A wire network of eight cells at flux 3/10 per square

1 2 · ·
1 3 4 5
6 7 8 ·

Equal digits mark the unit squares of one cell, and thin wires follow the cells' outlines. With f = 3/10 flux quanta per square, bound the lowest eigenvalue λ of (−i d/ds − a)², where a is the vector potential along a wire and junctions are Kirchhoff. In a superconductor, λ sets the Little–Parks shift of Tc.

Bounds are rounded outwards (lower ones down, upper ones up). Percentages come from the printed bounds.

From the picture's lower left corner, the junctions are at A(1, 3), B(1, 2), C(2, 2), D(3, 2), E(0, 1), F(1, 1), G(2, 1), H(3, 1), I(1, 0), J(2, 0). A ring of length P whose flux is δ from an integer costs at least (2πδ/P)². Share out each wire's kinetic energy among rings:

cells enclosed | wires | P | flux | level | share | share×level ≥
1 | AB AE BF EF | 6 | 3/5 | 4π²/225 | 1/2 | 0.087
2 | AB AC BC | 4 | 3/10 | 9π²/400 | 1/2 | 0.111
4 | CD CG DH GH | 4 | 3/10 | 9π²/400 | 1/4 | 0.055
5 | DH DH′ | 4 | 3/10 | 9π²/400 | 1/2 | 0.111
6 | EF EI FI | 4 | 3/10 | 9π²/400 | 1/4 | 0.055
8 | GH GJ HJ | 4 | 3/10 | 9π²/400 | 1/4 | 0.055
4, 5 | CD CG DH′ GH | 6 | 3/5 | 4π²/225 | 1/4 | 0.043
4, 8 | CD CG DH GJ HJ | 6 | 3/5 | 4π²/225 | 1/4 | 0.043
6, 7 | EF EI FG GJ IJ | 6 | 3/5 | 4π²/225 | 1/4 | 0.043
7, 8 | FG FI GH HJ IJ | 6 | 3/5 | 4π²/225 | 1/4 | 0.043
1, 2, 3, 6 | AC AE CG EI FG FI | 10 | 3/2 | π²/100 | 1/4 | 0.024
1, 2, 6, 7 | AC AE BC BF EI FG GJ IJ | 12 | 3/2 | π²/144 | 1/4 | 0.017
3, 4, 5, 7, 8 | BC BF CD DH′ FI HJ IJ | 10 | 3/2 | π²/100 | 1/4 | 0.024

No wire's shares may exceed 1 in all, and each wire collects share×level from every ring through it. The phase θ is for later.

wire | cells beside it | ℓ | θ = 2πf∫x dy | share used | cost per probability
AB | 1, 2 | 1 | −3π/5 | 1 | 0.087 + 0.111 = 0.198
AC | 2 | 2 | −6π/5 | 1 | 0.111 + 0.024 + 0.017 = 0.152
AE | 1 | 3 | 0 | 1 | 0.087 + 0.024 + 0.017 = 0.128
BC | 2, 3 | 1 | 0 | 1 | 0.111 + 0.017 + 0.024 = 0.152
BF | 1, 3 | 1 | −3π/5 | 1 | 0.087 + 0.017 + 0.024 = 0.128
CD | 4 | 1 | 0 | 1 | 0.055 + 0.043 + 0.043 + 0.024 = 0.165
CG | 3, 4 | 1 | −6π/5 | 1 | 0.055 + 0.043 + 0.043 + 0.024 = 0.165
DH | 4, 5 | 1 | −9π/5 | 1 | 0.055 + 0.111 + 0.043 = 0.209
DH′ | 5 | 3 | −12π/5 | 1 | 0.111 + 0.043 + 0.024 = 0.178
EF | 1, 6 | 1 | 0 | 1 | 0.087 + 0.055 + 0.043 = 0.185
EI | 6 | 2 | 0 | 1 | 0.055 + 0.043 + 0.024 + 0.017 = 0.139
FG | 3, 7 | 1 | 0 | 1 | 0.043 + 0.043 + 0.024 + 0.017 = 0.127
FI | 6, 7 | 1 | −3π/5 | 1 | 0.055 + 0.043 + 0.024 + 0.024 = 0.146
GH | 4, 8 | 1 | 0 | 1 | 0.055 + 0.055 + 0.043 + 0.043 = 0.196
GJ | 7, 8 | 1 | −6π/5 | 1 | 0.055 + 0.043 + 0.043 + 0.017 = 0.158
HJ | 8 | 2 | −9π/5 | 1 | 0.055 + 0.043 + 0.043 + 0.024 = 0.165
IJ | 7 | 1 | 0 | 1 | 0.043 + 0.043 + 0.017 + 0.024 = 0.127

The cheapest wire bounds the whole, so λ ≥ 0.127, set by FG and IJ. From above, London's trial state has constant modulus. If its phase winds (1, 0, 0, 1, 0, 0, 0, 0) times around the cells, its loop currents 2πj obey Kirchhoff's equations, with lengths as resistances and winding − flux as the source:

6j₁ − j₂ − j₃ − j₆ = 1 − 3/5
−j₁ + 4j₂ − j₃ = −3/10
−j₁ − j₂ + 4j₃ − j₄ − j₇ = −3/10
−j₃ + 4j₄ − j₅ − j₈ = 1 − 3/10
−j₄ + 4j₅ = −3/10
−j₁ + 4j₆ − j₇ = −3/10
−j₃ − j₆ + 4j₇ − j₈ = −3/10
−j₄ − j₇ + 4j₈ = −3/10

Thus j ≈ (0.0152, −0.0970, −0.1034, 0.1170, −0.0458, −0.1084, −0.1487, −0.0829), and Σj×(right side) ≈ 0.2638. Times 4π², over the total length 24, this gives λ ≤ 0.4340. The windings (1, 0, 0, 0, 0, 0, 1, 0) give the next-lowest value, 0.4388.

Solving on each wire gives an exact count. The levels below k² number Σ⌊kℓ/π⌋ plus the negative pivots of the Hermitian matrix with diagonal Σ cot kℓ and off-diagonals −Σexp(iθ)/sin kℓ.

Here every kℓ is below π, so only the pivots count.

k | pivots, A to J | count
0.5286 | 2.26, 3.40, 4.03, 2.43, 1.38, 3.38, 4.03, 1.98, 0.538, 0.031 | 0
0.5287 | 2.26, 3.40, 4.02, 2.43, 1.38, 3.38, 4.03, 1.98, 0.529, −0.0015 | 1

The count gives 0.27941 ≤ λ ≤ 0.27953. The rings reach 45% of that upper bound, and London's exceeds it by 55%.

The three methods at this and other fields:

flux f | rings' bound, best shares | λ | London's bound | windings
1/16 | 0.0249 | 0.0406 to 0.0407 | 0.0414 | (0, 0, 0, 0, 0, 0, 0, 0)
1/8 | 0.0733 | 0.145 to 0.146 | 0.166 | (0, 0, 0, 0, 0, 0, 0, 0)
3/16 | 0.109 | 0.222 to 0.223 | 0.264 | (1, 0, 0, 0, 0, 0, 0, 0)
1/4 | 0.153 | 0.267 to 0.268 | 0.389 | (1, 0, 0, 1, 0, 0, 0, 0)
3/10 | 0.137 | 0.27941 to 0.27953 | 0.434 | (1, 0, 0, 1, 0, 0, 0, 0)
3/8 | 0.135 | 0.284 to 0.285 | 0.447 | (1, 0, 0, 1, 0, 0, 1, 0)
1/2 | 0.154 | 0.295 to 0.296 | 0.503 | (1, 0, 1, 0, 1, 1, 0, 1)